Frustrating spins 1 on a butterfly with four outer sites

All 8 sites have spin s = 1. H = Σ J Sᵢ·Sⱼ over 13 bonds:
J = 1 on 1–3, 1–4, 1–5, 1–6, 2–3, 2–4, 2–7, 2–8
J = −1 on 3–5, 3–7, 4–6, 4–8
J = x on 1–2
As x rises from 0, bound the first point x* at which the ground state's total spin changes.

Bounds are rounded outwards (lower ones down, upper ones up), and the intercepts and slopes of the states' lines are rounded up. Percentages come from the printed bounds.

Write H = A + xB. For x ≤ 0, Lieb–Mattis applies to the sublattices {1,2} and {3…8}, of spins 2×1 = 2 and 6×1 = 6, so S = 4. Let E be the lowest energy with S = 4, and F that of the other 8 sectors. Certified diagonalization (<0.1 s) gives, at x = 0:
S | multiplets | energy ≥ | slope ⟨B⟩ ≤
0 | 91 | −8.629 | 0.755
1 | 232 | −9.903 | 0.847
2 | 280 | −11.198 | 0.864
3 | 238 | −12.487 | 0.878
4 | 154 | −13.784 | 0.875
5 | 76 | −10.333 | 0.940
6 | 28 | −6.250 | 0.943
7 | 7 | −1.465 | 1.001
The one sector left out has energy ≥ 3.999.

Split B into solvable pieces:
  S₁·S₂ ≥ −1×(1 + 1) = −2
So B ≥ −2. By Weyl, F ≥ −12.487 − 2x while E's state at x = 0 gives E ≤ −13.783 + 0.875x, so x* ≥ 1.296/2.875 ≥ 0.450.

E and F are concave, so they lie above their chords and below their states' lines ⟨A⟩ + x⟨B⟩. The spin holds while one of E's lines is under F's chords, and has changed once one of F's lines is under E's chords. A coarse scan first finds the spin changed at x = 3, so start there.
x = 3: E ≥ −12.644 with line −10.6 − 0.681x, and F ≥ −12.684 (S = 5) with line −9.023 − 1.22x.
  −13.783 + 0.875x minus F's chord is −1.296 at 0 and 1.526 at 3, so x* ≥ 3×1.296/2.822 ≥ 1.37.
  −9.023 − 1.22x minus E's chord is 4.761 at 0 and −0.039 at 3, so x* ≤ 3×4.761/4.8 ≤ 2.98.
x = 2: E ≥ −12.431 with line −12.937 + 0.254x, and F ≥ −11.502 (S = 5) with line −9.204 − 1.148x.
  [0, 2] is safe: at worst, where two of E's lines meet at 0.846/0.621, −12.590 < −11.817.
  −10.6 − 0.681x minus F's chord is −0.46 at 2 and 0.041 at 3, so x* ≥ 2 + 1×0.46/0.501 ≥ 2.918.
  −9.023 − 1.22x minus E's chord is 0.968 at 2 and −0.039 at 3, so x* ≤ 2 + 1×0.968/1.007 ≤ 2.962.
x = 2.95: E ≥ −12.611 with line −10.721 − 0.64x, and F ≥ −12.623 (S = 5) with line −9.035 − 1.215x.
  −10.721 − 0.64x minus F's chord is −0.499 at 2 and 0.014 at 2.95, so x* ≥ 2 + 0.95×0.499/0.513 ≥ 2.924.
  −9.023 − 1.22x minus E's chord is 0.968 at 2 and −0.011 at 2.95, so x* ≤ 2 + 0.95×0.968/0.979 ≤ 2.940.
x = 2.93: E ≥ −12.5978 with line −10.7714 − 0.6233x, and F ≥ −12.598 (S = 5) with line −9.0405 − 1.2141x.
  −10.7714 − 0.6233x minus F's chord is −0.516 at 2 and 0.000331 at 2.93, so x* ≥ 2 + 0.93×0.516/0.516331 ≥ 2.9294.
  −9.0405 − 1.2141x minus E's chord is 0.9623 at 2 and −0.000013 at 2.93, so x* ≤ 2 + 0.93×0.9623/0.962313 ≤ 2.9300.

So 2.9294 ≤ x* ≤ 2.9300. The width is 0.020% of the lower end, and Weyl's bound reached 15% of that end. To first order in x, S = 0 would cross at (−8.629 + 13.784)/(0.875 − 0.755) ≈ 43.0. Classical spins start to cant near 1.50. Further diagonalization finds a ground state with S = 5 at x = 2.94, 3 and 5; S = 0 at x = 10.